Smearing bounds for a quantum plasma of three species

Point charges Z fill space on a rigid background of charge density −3/(4πr_s³), with Coulomb forces, in Hartree units. We bound the ground-state energy per particle, ε, at r_s = 0.05, 0.15, 1 and 5.

Species | Fixed share | Z | Mass | Statistics
A | 0.6 | 1 | 1 | Fermi, four flavours
B | 0.3 | 2 | 2 | Fermi, four flavours
C | 0.1 | 4 | 5 | Bose

Bounds are rounded outwards (lower ones down, upper ones up) unless marked ≈, and each species' trial energy is rounded up. Gaps come from the printed numbers.

Following Lieb and Narnhofer, smear each charge over a radius R, with a share Q(y) of it within yR. By Newton's theorem that lowers the repulsion, and with the self-energies Z²α/R added the electrostatic energy is positive. Here α = (1 + ∫₀¹Q²/y² dy)/2. The background costs ZβR²/(2r_s³) more, with β = ∫₀¹y² dQ. The best R = r_s∛(Zα/β) bounds the potential energy by −cZ^(5/3)/r_s, where c = (3/2)∛(α²β).

(a) The density ∝ (1 + 4y)(1 − y⁶)/y² has Q = (14/33)y + (28/33)y² − (2/33)y⁷ − (7/33)y⁸, so Q²/y² = 196/1089 + (784/1089)y + (784/1089)y² − (56/1089)y⁶ − (28/99)y⁷ − (392/1089)y⁸ + (4/1089)y¹² + (28/1089)y¹³ + (49/1089)y¹⁴. Then 2α = 1 + 196/1089 + 392/1089 + 784/3267 − 8/1089 − 7/198 − 392/9801 + 4/14157 + 2/1089 + 49/16335 = 2169007/1274130, and β = 14/99 + 14/33 − 14/297 − 28/165 = 518/1485. So ∛(α/β) = 1.346 and c ≤ 0.9484.

(b) The density ∝ y(1 + 2y³)(1 − y) has Q = (35/12)y⁴ − (7/3)y⁵ + (10/3)y⁷ − (35/12)y⁸, so Q²/y² = (1225/144)y⁶ − (245/18)y⁷ + (49/9)y⁸ + (175/9)y⁹ − (2345/72)y¹⁰ + (245/18)y¹¹ + (100/9)y¹² − (175/9)y¹³ + (1225/144)y¹⁴. Then 2α = 1 + 175/144 − 245/144 + 49/81 + 35/18 − 2345/792 + 245/216 + 100/117 − 25/18 + 245/432 = 235295/185328, and β = 35/18 − 5/3 + 70/27 − 7/3 = 29/54. So ∛(α/β) = 1.057 and c ≤ 0.9006.

(c) The density ∝ y²(1 + 5y)(1 − y²) has Q = (168/223)y⁵ + (700/223)y⁶ − (120/223)y⁷ − (525/223)y⁸, so Q²/y² = (28224/49729)y⁸ + (235200/49729)y⁹ + (449680/49729)y¹⁰ − (344400/49729)y¹¹ − (720600/49729)y¹² + (126000/49729)y¹³ + (275625/49729)y¹⁴. Then 2α = 1 + 3136/49729 + 23520/49729 + 40880/49729 − 28700/49729 − 720600/646477 + 9000/49729 + 18375/49729 = 786620/646477, and β = 120/223 + 525/223 − 280/669 − 420/223 = 395/669. So ∛(α/β) = 1.010 and c ≤ 0.9036.

The uniform ball has α = β = 3/5 and c = 9/10, the best of these. Here ⟨Z^(5/3)⟩ = 0.6 + 0.3 × 3.17480 + 0.1 × 10.0794 = 2.56038, which one radius for all would raise to ∛(⟨Z²⟩²⟨Z⟩) = ∛(3.4² × 1.6) = 2.64460. Ideal Fermi seas bound the kinetic energy by (0.6 × 0.361974 + 0.3 × 0.114015)/r_s² ≈ 0.251389/r_s². From above, fermions take the best of a Fermi sea, a polarized one and a polarized determinant of Gaussians on a bcc lattice while bosons take a Bogoliubov state or a bcc crystal of Gaussians. The species are either mixed but independent, or apart in neutral domains, and the table has each one's energy per particle.

r_s | 0.05 | 0.15 | 1 | 5
ε ≥, uniform balls of one radius | 52.95 | −4.70 | −2.129 | −0.4660
ε ≥, (a) | 51.99 | −5.02 | −2.177 | −0.4756
ε ≥, (b) | 54.43 | −4.20 | −2.055 | −0.4512
ε ≥, (c) | 54.28 | −4.26 | −2.063 | −0.4527
ε ≥, uniform balls with R ∝ ∛Z | 54.46 | −4.19 | −2.053 | −0.4509
A mixed | 139.55 (sea) | 14.34 (sea) | 0.100 (sea) | −0.0467 (polarized)
B mixed | 28.96 (sea) | −0.48 (sea) | −1.136 (crystal) | −0.3280 (crystal)
C mixed | −54.40 (crystal) | −26.37 (crystal) | −5.017 (crystal) | −1.0777 (crystal)
ε ≤, mixed | 86.98 | 5.83 | −0.782 | −0.2341
A apart | 271.16 (sea) | 28.52 (sea) | 0.333 (sea) | −0.0452 (polarized)
B apart | 64.61 (sea) | 2.05 (sea) | −1.356 (crystal) | −0.4343 (crystal)
C apart | −68.13 (Bogoliubov) | −37.06 (crystal) | −7.688 (crystal) | −1.6857 (crystal)
ε ≤, apart | 175.27 | 14.03 | −0.975 | −0.3259
best gap/(0.9⟨Z^(5/3)⟩/r_s) | 71% | 65% | 47% | 27%

With each species in its own neutral domain, the kinetic bound becomes 0.483420/r_s², so ε ≥ 147.28 and 6.12 at r_s = 0.05 and 0.15. That exceeds the upper bound, so there they don't separate in that way.